A ring of 19 squares around 1/4 of a flux quantum

· A B C D E F
G H ○ I ○ J ·
K L ○ ○ ○ M ·
N O P Q R S ·

A flux f = 1/4 threads the hole ○, and the lettered unit squares are field-free, with Neumann walls. Bound the lowest eigenvalue λ₁ of the continuum magnetic Laplacian.

Bounds, including those on the difference between two levels, are rounded outwards (lower ones down, upper ones up). Gaps and that difference come from the printed bounds.

For an upper bound, let ψ have constant modulus, and let its phase change only across the strips from the hole to the outside: B, D, J, M, P, Q and R of length 1; CI, GH and KL of length 2. They add like resistors, to Σ1/length = 17/2, so λ₁ ≤ (π/2)²/(19×17/2) ≤ 0.0153.

From below, split ψ into its means on the squares and a remainder, which costs at least π². That gives 1/λ₁ ≤ 1/a + 1/π², where a is the lowest level of the squares' graph Laplacian, with the phase π/2 on OP. Less 0.00965, that matrix has these Gaussian pivots:

square | neighbours | diagonal | pivot
A | B H | 1.99035 | 1.990
B | A C | 1.99035 | 1.488
C | B D I | 2.99035 | 2.318
D | C E | 1.99035 | 1.559
E | D F J | 2.99035 | 2.349
F | E | 0.99035 | 0.565
G | H K | 1.99035 | 1.990
H | A G L | 2.99035 | 1.747
I | C | 0.99035 | 0.358
J | E M | 1.99035 | 1.112
K | G L N | 2.99035 | 2.331
L | H K O | 2.99035 | 1.629
M | J S | 1.99035 | 1.080
N | K O | 1.99035 | 1.363
O | L N P | 2.99035 | 1.033
P | O Q | 1.99035 | 1.022
Q | P R | 1.99035 | 1.012
R | Q S | 1.99035 | 1.002
S | M R | 1.99035 | 7.2×10⁻⁵

All 19 are positive, so a > 0.00965 and λ₁ ≥ 0.00964. On Crouzeix–Raviart triangles of diameter h:

h | edges | Liu's bound | linear Ritz | gap/Ritz | time
1 | 131 | 0.0104 | 0.0124 | 16% | 20 ms
1/2 | 490 | 0.01090 | 0.01170 | 6.8% | 40 ms
1/4 | 1892 | 0.01112 | 0.01145 | 2.9% | 70 ms
1/8 | 7432 | 0.01121 | 0.01135 | 1.2% | 0.3 s

Given Liu's bound on a higher level, Lehmann–Goerisch with quartic elements encloses two.

f | graph bound | given | λ₁ | λ₂ | strips' bound
1/10 | 0.00154 | λ₃ ≥ 0.235 | 0.001818 to 0.001819 | 0.1340 to 0.1341 | 2π²/8075 ≤ 0.00245
1/5 | 0.00618 | λ₃ ≥ 0.264 | 0.007243 to 0.007245 | 0.1116 to 0.1117 | 8π²/8075 ≤ 0.00978
1/4 | 0.00964 | λ₃ ≥ 0.28 | 0.01127 to 0.01128 | 0.09971 to 0.09973 | π²/646 ≤ 0.0153
3/10 | 0.0137 | λ₃ ≥ 0.297 | 0.01615 to 0.01616 | 0.08809 to 0.08810 | 18π²/8075 ≤ 0.0221
2/5 | 0.0239 | λ₃ ≥ 0.329 | 0.02810 to 0.02811 | 0.06682 to 0.06684 | 32π²/8075 ≤ 0.0392
9/20 | 0.0295 | λ₃ ≥ 0.34 | 0.03445 to 0.03446 | 0.05809 to 0.05810 | 81π²/16150 ≤ 0.0496
1/2 | 0.0326 | λ₃ ≥ 0.345 | 0.03808 to 0.03809 | 0.05367 to 0.05368 | 2π²/323 ≤ 0.0612

At f = 1/2 they avoid crossing by 0.0155 to 0.0156, and the lower quartic state has these probabilities, in percent and uncertified:

  · 8.8 7.6 5.9 3.9 2.3 2.1
9.4 9.1   ○ 6.2   ○ 1.0   ·
9.2 8.7   ○   ○   ○ 0.1   ·
8.8 7.7 5.3 2.8 0.9 0.2   ·